Free energy of the spin-½ Heisenberg model on the cubic net of linked octahedra with two types of bond at T = 6

The infinite cubic net of linked octahedra has sites A to F in each cell (x,y,z). With a bare letter meaning cell 0, the bonds of type 1 are the translates of A–B, A–C, A–D, A–E, B–C, B–D, B–F, C–E, C–F, D–E, D–F and E–F; those of type 2 are the translates of A–F(0,0,−1), B–E(0,−1,0) and C–D(−1,0,0). Each site has Pauli matrices σ = (X, Y, Z), and H is the sum of σᵢ·σⱼ over bonds of type 1 and −(1/2) σᵢ·σⱼ over bonds of type 2. Bound f = −T ln tr e^(−H/T) per site.

Bounds are rounded outwards (lower ones down, upper ones up). Gaps and their scale Δ come from the printed numbers, and Δ is rounded up.

Cover the lattice with copies of a tile of N sites. The product of their Gibbs states gives Nf ≤ −T ln tr e^(−H_tile/T) + ⟨cut bonds⟩ (Gibbs–Bogoliubov). For a lower bound, put bonds related by H's symmetries in one class, and divide each coupling in the tile by the share of its class that the tiles keep. H is then the mean of that tiling's symmetric images, and as f is concave in H, Nf is at least the scaled tile's free energy.

The tile 1 = A, 2 = B, 3 = C, 4 = D, 5 = E, 6 = F has these levels.
total spin 0: −12, −8 (×3), 0
total spin 1: −8 (×3), −4 (×3), 0 (×3)
total spin 2: 0 (×2), 4 (×3)
total spin 3: 12
The trace is e^(2) + 12e^(4/3) + 9e^(2/3) + 20 + 15e^(−2/3) + 7e^(−2) ≈ 99.09, and the cut bonds average zero, so f ≤ −4.5960. It lacks a class of bond, and so gives no lower bound.

These are the bounds from the tiles found to keep the most squared coupling, with times that leave out that search.
N | bonds kept | f ≥ | f ≤ | time
6 | 12 of 15 | – | −4.5960 | 0.02 s
12 | 25 of 30 | −4.7131 | −4.6004 | 2 s

Now order the sites by z, then y, then x, then letter. Give each a shield, a few earlier sites, and let h be its bonds to earlier sites. By strong subadditivity, f is at least the mean over sites of ⟨h⟩ − T[S(site and shield) − S(shield)]. Each term alone is at least −T ln λmax(R), where R is e^(−h/T) traced over the site.
A has the earlier neighbour F(0,0,−1), and R = 2.020. Its shield then grows by D(−1,0,0), E(0,−1,0), F(0,1,−1), F(1,0,−1), E(1,−1,0).
B has the earlier neighbours A, E(0,−1,0), and R has eigenvalues 2.085 (×3), 2.202. Its shield then grows by D(−1,0,0), E(1,−1,0), F(1,0,−1), F(0,1,−1).
C has the earlier neighbours B, A, D(−1,0,0), and R has eigenvalues 2.020 (×2), 2.215 (×4), 2.394 (×2). Its shield then grows by F(0,1,−1), E(1,−1,0), F(1,0,−1).
D has the earlier neighbours B, A, and R has eigenvalues 2.000, 2.254 (×3). Its shield then grows by C, E(1,−1,0), F(1,0,−1), F(0,1,−1).
E has the earlier neighbours D, C, A, and R has eigenvalues 2.094 (×4), 2.484 (×4). Its shield then grows by B, F(0,1,−1), F(1,1,−1).
F has the earlier neighbours E, D, C, B, and R has eigenvalues 2.000 (×2), 2.254 (×9), 2.791 (×5). Its shield then grows by F(−1,0,0), F(0,−1,0).
So −ln(2.020 × 2.202 × 2.394 × 2.254 × 2.484 × 2.791) gives f ≥ −5.12. The Markov entropy decomposition instead minimizes that mean over density matrices that agree wherever their images under H's symmetries overlap, with shields grown to k sites. Its gap to the best tiling's f ≤ −4.6004 is given relative to Δ = 0.469, the most that the best lower bound lets f lie below −T ln 2.
k | unknown averages | f ≥ | gap/Δ | time
1 | 13 | −4.6983 | 21% | 0.5 s
2 | 14 | −4.6869 | 18% | 0.5 s
3 | 21 | −4.6315 | 6.6% | 0.5 s
4 | 83 | −4.6277 | 5.8% | 2 s
5 | 345 | −4.6277 | 5.8% | 13 s
6 | 1436 | −4.6276 | 5.8% | 61 s

These are some uncertified averages in the density matrices that attain those bounds, with a dash where none of them holds the sites.
average | k = 1 | k = 2 | k = 6
⟨XX⟩ on A, B | −0.151 | −0.152 | −0.136
⟨XX⟩ on A, F(0,0,−1) | 0.104 | 0.082 | 0.075
⟨ZZ⟩ on A, D(−1,0,0) | −0.272 | −0.054 | −0.010
⟨ZZ⟩ on F(0,0,−1), D(−1,0,0) | – | −0.393 | −0.001
⟨ZZ⟩ on D, C | 0.333 | 0.333 | 0.075

For comparison, the high-temperature series −T ln 2 − (51/16)T⁻¹ + (33/16)T⁻² + (513/128)T⁻³ is no bound. It is set beside the bounds on f here.
T | k = 4 ≥ | tiles ≤ | series
24 | −16.765 | −16.758 | −16.764
12 | −8.569 | −8.555 | −8.567
6 | −4.628 | −4.600 | −4.614
3 | −2.893 | −2.833 | −2.764
3/2 | −2.282 | −2.165 | −1.061